Weighted clusters for the spin-1/2 Heisenberg model on a partly bond-decorated prismatic pentagonal lattice, J = (1, 1, 1)

Spins 1/2 sit on the infinite prismatic pentagonal lattice with an extra site on each bond of one kind. Its 2D cell has five sites (A, B1, B2, C1, C2), and C2(1,0) is C2 shifted by (1,0) cells. Each cell's seven bonds form three symmetry classes:
class 1, J₁ = 1: B1–C1, B1–C2, B2–C1, B2–C2(1,0) (making chains)
class 2, J₂ = 1: A–B1, A–B2(0,−1) (original bonds, making three-site paths)
class 3, J₃ = 1: A–A(1,0) (original bonds, making chains)
H = Σ J Sᵢ·Sⱼ counts each bond once, with ħ = 1. Bound the ground-state energy per site, e.

Bounds are rounded outwards (lower ones down, upper ones up). Unless stated otherwise, gaps and percentages come from the printed numbers.

Let c₁, c₂, c₃ be the means of ⟨S·S⟩ over each class. Then e = 0.8 c₁ + 0.4 c₂ + 0.2 c₃. Adding angular momenta shows 2c₁ ≥ −1 on a two-arm star (B1, C1, C2), c₂ + 2c₃ ≥ −5/4 on a three-arm star (A, B1, A(1,0), A(−1,0)) and 2c₁ + c₂ ≥ −5/4 on a three-arm star (B1, A, C1, C2). Multiplying by 0.1, 0.1 and 0.3 and summing gives e ≥ −0.6000.

Any state bounds e from above. These repeat a unit along the given cell vectors, perhaps with commuting or disjoint gates on top, so that interval arithmetic can evaluate them on the infinite lattice.
optimized unit | repeated by | e ≤
20 unentangled spins | (2,0) (1,−2) | −0.3034
ten spins with 14 commuting gates exp(−iθSᶻSᶻ), one a bond, in local axes | (2,0) (1,−1) | −0.4430
one 15-site cluster | (2,−1) (1,1) | −0.4409
two 10-site clusters joined by two 4-site and two 3-site gates | (2,0) (0,2) | −0.4667

For Anderson's cluster bound, spread one cell's total couplings, 4 for c₁, 2 for c₂ and 1 for c₃, over the matching terms in a cluster, to make an operator W. Averaged over its symmetry copies, ⟨W⟩ = 5e in the ground state, so e ≥ λ/5 for its lowest eigenvalue λ. The weights can be tuned, and other terms added with weights that cancel over equivalent places, since neither changes that average. These are six of 45 clusters tried with tuned weights, each the best trade-off of bound and simplicity in its size range, except V, picked as a weaker contrast:
I, A with three of its four neighbours and two further sites: A, B1, A(1,0), A(−1,0), C1, C2
II, B1 with its three neighbours and four further sites: B1, A, C1, C2, B2, B2(−1,0), A(1,0), A(−1,0)
III, a class-1 bond with its three neighbours and six further sites: B1, C1, C2, B2, A, C2(1,0), B2(−1,0), A(0,1), A(1,0), B1(1,0), A(−1,0)
IV, a class-1 bond with its three neighbours and eight further sites: B1, C1, C2, B2, A, C2(1,0), B2(−1,0), A(0,1), A(1,0), B1(1,0), A(−1,0), B2(0,−1), A(−1,1)
V, A with its four neighbours and eight further sites: A, B1, B2(0,−1), A(1,0), A(−1,0), C1, C2, C1(0,−1), C2(1,−1), B1(1,0), B1(−1,0), B2(1,−1), B2(−1,−1)
VI, a class-1 bond with its three neighbours and nine further sites: B1, C1, C2, B2, A, C2(1,0), B2(−1,0), A(0,1), A(1,0), B1(1,0), A(−1,0), B2(0,−1), A(−1,1), C1(−1,0)

The table has certified lower bounds on e, with the number of free weights in brackets. The gap is from a row's best bound to the best trial state's energy, relative to that energy's magnitude, 0.4667.
cluster | sites | bonds by class | equal weights | tuned weights | added pair terms | added four-site terms | gap | seconds
I | 6 | 2+1+2 | −0.5865 | none free | none free | none free | 26% | <0.1
II | 8 | 4+1+2 | −0.6471 | −0.5663 (1) | −0.5498 (2) | none free | 18% | 0.1
III | 11 | 6+3+2 | −0.5899 | −0.5426 (8) | −0.5198 (34) | not run | 11% | 0.6
IV | 13 | 6+5+3 | −0.5600 | −0.5271 (11) | −0.5081 (51) | not run | 8.9% | 7
V | 13 | 4+6+2 | −0.6017 | −0.5635 (1) | −0.5603 (3) | not run | 20% | 0.7
VI | 14 | 7+5+3 | −0.5562 | −0.5255 (12) | −0.5060 (62) | not run | 8.4% | 18
On VI, tuned weights close 34% of the gap from −0.5562 and added pair terms 22%. The 11 sites of III beat the 13 of V by 0.0405.

Number the sites of VI from 1 to 14. Each row's terms share its weight evenly.
for | terms | equal weight | mean in a ground state of that W | tuned weight
c₁ | 1–2 | 4/7 | −0.294 | 0.89
c₁ | 1–3 | 4/7 | −0.568 | 0.75
c₁ | 2–4 | 4/7 | −0.507 | 0.86
c₁ | 3–7 | 4/7 | −0.263 | 0.43
c₁ | 4–6 | 4/7 | −0.355 | 0.6
c₁ | 6–10 | 4/7 | −0.502 | 0.31
c₁ | 7–14 | 4/7 | −0.635 | 0.16
c₂ | 1–5 | 0.4 | −0.129 | 0.82
c₂ | 4–8 | 0.4 | −0.175 | 0.43
c₂ | 5–12 | 0.4 | −0.500 | 0.26
c₂ | 7–13 | 0.4 | −0.163 | 0.28
c₂ | 9–10 | 0.4 | −0.419 | 0.21
c₃ | 5–9 | 1/3 | −0.254 | 0.47
c₃ | 5–11 | 1/3 | −0.396 | 0.32
c₃ | 8–13 | 1/3 | −0.673 | 0.21
Equal weights let c₁ be −0.635 on 7–14 but −0.263 on the equivalent 3–7. Tuning gives these two terms the weights 0.16 and 0.43, and both means become −0.401 in a mixture of the tuned W's lowest states. For total Sᶻ = 0, 1, 2, 3, 4, W's lowest levels are −2.6272, −2.6270, −2.5538, −2.3101, −1.9213, and no other sector goes below the least of them. With these rounded weights, interval Cholesky factorization proves W ≥ −2.6272, so e ≥ −0.5255.

That optimum still tells apart operators that the lattice makes equivalent. Added terms equalize the sets (a), (b) and (c) in turn, each the best of up to four tried, using 18 of the 50 further free weights.
set | added terms | mean just before its turn | weight
(a) | S·S on 2–5 | 0.160 | 0.05
(a) | S·S on 2–8 | 0.139 | −0.07
(a) | S·S on 3–5 | 0.195 | 0.06
(a) | S·S on 3–13 | 0.116 | −0.09
(a) | S·S on 6–8 | 0.204 | 0.11
(a) | S·S on 6–9 | 0.062 | −0.09
(a) | S·S on 11–14 | −0.304 | −0.06
(a) | S·S on 13–14 | 0.199 | 0.09
(b) | S·S on 1–9 | 0.109 | 0.01
(b) | S·S on 1–11 | 0.112 | 0.03
(b) | S·S on 4–13 | 0.060 | −0.13
(b) | S·S on 5–10 | 0.100 | −0.01
(b) | S·S on 7–8 | 0.059 | −0.13
(b) | S·S on 9–12 | 0.220 | 0.11
(b) | S·S on 11–12 | 0.224 | 0.12
(c) | S·S on 2–9 | −0.036 | −0.13
(c) | S·S on 2–13 | −0.019 | 0.01
(c) | S·S on 3–8 | −0.018 | 0.03
(c) | S·S on 3–11 | −0.037 | −0.12
(c) | S·S on 5–6 | −0.011 | 0.1
(c) | S·S on 5–14 | −0.004 | 0.11
The 15 earlier weights are now 1, 0.97, 0.69, 0.6, 0.4, 0.05, 0.29, 1.06, 0.3, 0.39, 0.24, 0.01, 0.5, 0.49, 0.01. With this rounding, W ≥ −2.5374, so e ≥ −0.5075, a gain of 0.018. With unrounded weights, the three steps bring 68%, 29% and 4% of the gain (101% in all, owing to rounding). The table's −0.5060 comes from a separate certificate, with all 62 free weights tuned to seven decimals.

The best lower bound is the table's entry for VI with added pair terms, whose certificate isn't printed. So −0.5060 ≤ e ≤ −0.4667, which is 0.1633 to 0.2026 below the unentangled state's −0.3034. Diagonalizing 20 sites with periods (3,−1) (1,1) gives an uncertified −0.4844.
uncertified mean | optimum of cluster VI | best trial state | difference × coefficient in e
c₁ | −0.4138 | −0.4001 | 0.0110
c₂ | −0.2402 | −0.2085 | 0.0127
c₃ | −0.3941 | −0.3166 | 0.0155
The last column adds up to 0.0392, which differs from cluster VI's gap of 0.0393 owing to rounding.

Retuning cluster IV, without added terms, at other values of J₂ gives these bounds, beside its uncertified means:
J₂ | e ≥ | c₁ | c₂ | c₃
0.25 | −0.4697 | −0.45 | −0.08 | −0.49
0.5 | −0.4810 | −0.45 | −0.15 | −0.48
0.75 | −0.4995 | −0.43 | −0.23 | −0.44
1.25 | −0.5634 | −0.38 | −0.39 | −0.30
1.5 | −0.6043 | −0.37 | −0.42 | −0.26
2 | −0.6932 | −0.36 | −0.46 | −0.20
Used as a trial state at another J₂, the original ground state has energy e + (0.4 c₂)(J₂ − 1), which can't be below that row's bound. Since e ≤ −0.4667, J₂ = 2 gives c₂ ≥ (−0.6932 + 0.4667)/0.4 ≥ −0.567 and J₂ = 0.25 gives c₂ ≤ (−0.4697 + 0.4667)/(−0.3) ≤ 0.010.